An exciton moving across a magnetic field

An electron and a hole with mass ratio m_h/m_e = 3 have pseudomomentum K = 0.1 across a field B = 0.2, which puts their guiding centres K/B = 0.5 apart. In units with reduced mass and Coulomb coupling 1, their relative motion has H = ½(p + A)² + 0.00375(x − 0.5)² + 0.00375y² − 1/r, with A = (−0.05y, 0.05x, 0). Enclose E, the lowest level with odd parity under z → −z, in the 3D continuum.

Bounds, including intermediate ones, are rounded outwards (lower ones down, upper ones up). Gaps and percentages come from the printed numbers.

Expanded, H = H₀ − 1/r with H₀ = ½p² + 0.005ρ² − 0.00375x + 0.05L_z + 0.0009375, where ρ² = x² + y². Its normal modes have Ω⁴ − 0.025Ω² + 5.625e-5 = 0, or Ω = 0.05 and 0.15, and motion along z is free. So its spectrum in the sector starts at E₀ = 0.1.

By the diamagnetic inequality in the half-space z > 0, 0.45(p + A)² − 1/r ≥ −0.125/0.9. The rest of H is at least 0.0278, so E ≥ −0.1111. Giving 0.355p² to the attraction puts its level n = 2 at −0.125/0.71. Then H₀ − 0.355p² has Ω⁴ − 0.0108Ω² + 1.600e-7 = 0, or Ω = 0.0038516 and 0.10385; and a classical minimum of −0.0041602, so it's at least 0.0496. Together, E ≥ −0.1265. From above, the trial function r e^(−λr) with nℓ, m = 2p, 0 has ⟨H⟩ = 0.5λ² − 0.5λ + 0.0009375 + 0.015/λ², and λ = 0.62 gives E ≤ −0.0778.

To prove E ≥ ε, show that H − ε has no negative eigenvalue. For a share t of the kinetic energy, write H − ε = [t(p² + λ²)/2 − 1/r] + W. The bracket is diagonal in the Sturmians, which are Coulomb functions with the common exponent λ and ⟨1/r⟩ = 1. Its entries are tλn − 1, with n = radial nodes + ℓ + 1, so only the first few are negative. If W ≥ 0, then W ≥ WP(PWP)⁻¹PW for any projector P (Aronszajn), and with P on a few Sturmians that leaves a finite matrix. For one function φ, with w = ⟨s, Wφ⟩ on each Sturmian s, the determinant changes sign, so that one negative eigenvalue is lifted, if ⟨φ, Wφ⟩ + Σw²/(tλn − 1) < 0. Sturmians left out of a table have w = 0.

Take t = 0.61, λ = 0.7 and ε = −0.0894. Then H₀ − 0.305p² has Ω⁴ − 0.0128Ω² + 1.960e-6 = 0, or Ω = 0.012450 and 0.11245; and a classical minimum of −0.0010212, so it's at least 0.061428. That is at least ε + tλ²/2 = 0.06005, so W ≥ 0. For the single Sturmian φ with nℓ, m = 2p, 0, which L_z annihilates,
  Wφ = [0.546/r − 0.1546625 + 0.005ρ² − 0.00375x]φ.
The table has each operator's element between s and φ at λ = 1. By scaling, w is their sum with the weights −0.1546625/0.7 ≈ −0.2209464, 0.005/0.7³ ≈ 0.01457726 and −0.00375/0.7² ≈ −0.007653061, plus 0.546 for s = φ.
s (nℓ, m) | overlap | ρ² | x | w | tλn − 1 | w²/(tλn − 1)
2p, 0 | 2 | 6 | 0 | 0.19157 | −0.146 | −0.25136
3p, 0 | −1 | −9 | 0 | 0.089751 | 0.281 | 0.028666
3d, 1 | 0 | 0 | −3√2/2 | 0.016235 | 0.281 | 9.38e-4
3d, −1 | 0 | 0 | 3√2/2 | −0.016235 | 0.281 | 9.38e-4
4p, 0 | 0 | 9√10/5 | 0 | 0.082975 | 0.708 | 0.0097244
4d, 1 | 0 | 0 | √3/2 | −0.0066277 | 0.708 | 6.20e-5
4d, −1 | 0 | 0 | −√3/2 | 0.0066277 | 0.708 | 6.20e-5
4f, 0 | 0 | −12√10/5 | 0 | −0.11063 | 0.708 | 0.017287
5p, 0 | 0 | −3√5/5 | 0 | −0.019557 | 1.135 | 3.37e-4
5f, 0 | 0 | 6√5/5 | 0 | 0.039115 | 1.135 | 0.00135
The last column and ⟨φ, Wφ⟩ = 0.19157 add up to −4.3e-4 < 0. That lifts the bracket's only negative entry, so E ≥ −0.0894.

Now P takes all Sturmians with n ≤ N. The upper bound is Rayleigh–Ritz's in the same shells, with its own λ, and both are checked in interval arithmetic.
N | functions | λ | t | lower | upper | gap/binding | seconds, given λ
2 | 1 | 0.65 | 0.67 | −0.0892 | −0.0773 | 0.064 | 0.01
3 | 4 | 0.85 | 0.447 | −0.0880 | −0.0800 | 0.043 | 0.02
4 | 10 | 0.6 | 0.72 | −0.0858 | −0.08377 | 0.011 | 0.02
6 | 35 | 0.8 | 0.48 | −0.084617 | −0.084501 | 6.3e-4 | 0.02
8 | 84 | 0.8 | 0.48 | −0.0845626 | −0.0845559 | 3.6e-5 | 0.04
11 | 220 | 0.8 | 0.48 | −0.08455915 | −0.08455880 | 1.9e-6 | 0.2
15 | 560 | 1 | 0.33 | −0.0845589488 | −0.0845589439 | 2.7e-8 | 1
The binding energy obeys 0.1845589439 ≤ E₀ − E ≤ 0.1845589488, and relative gaps use its lower end. The earlier lower bounds fall short of the best upper one by 14% (diamagnetic inequality), 23% (shared kinetic energy) and 2.6% (one-function projection).

Perturbation theory from −1/8 adds 0.0609375 at first order, and −0.04224 (ℓ = 1), −0.001097 (ℓ = 2) and −0.02496 (ℓ = 3) at second order. Its total, −0.1324, is below the best lower bound by 26% of the binding energy.

Keeping only the lowest angular momenta, at N = 8 and the same λ, with t searched afresh:
max ℓ | its weight in ψ at N = 15 (uncertified) | lower | upper
1 | 0.9785 | −0.0872 | −0.0801
2 | 0.0024 | −0.0868 | −0.0805
3 | 0.0183 | −0.08469 | −0.08429
4 | 1.2e-4 | −0.08467 | −0.08433
5 | 6.5e-4 | −0.084571 | −0.084539

The best Ritz function's moments (uncertified), with the first trial's in brackets, are ⟨1/r⟩ ≈ 0.295 (0.310), ⟨x²⟩ ≈ 3.16 (3.90), ⟨y²⟩ ≈ 3.12 (3.90), ⟨z²⟩ ≈ 13.9 (11.7), ⟨x⟩ ≈ 0.167 (0) and ⟨L_z⟩ ≈ −0.00146 (0).

Other levels, bounded the same way:
sector | level | lower | upper | level − E ≥ | ≤
even in z | 1 | −0.48948 | −0.48946 | −0.40493 | −0.40490

The sector's lowest level of H + gx is concave in g, and its slope is the mean ⟨x⟩. So the chords between lower bounds at ±g and E ≤ −0.0845589439 enclose that mean.
g | lower at g | lower at −g | mean ≥ | ≤
0.001 | −0.0844144283 | −0.0847482501 | 0.144 | 0.190
0.0001 | −0.0845424852 | −0.0845758601 | 0.1645 | 0.1692
0.00001 | −0.0845572823 | −0.0845606197 | 0.1661 | 0.1676
The exciton's velocity is dE/dK = 0.0375·(0.5 − ⟨x⟩), so 0.012465 ≤ dE/dK ≤ 0.012522, against 0.01875 without the field.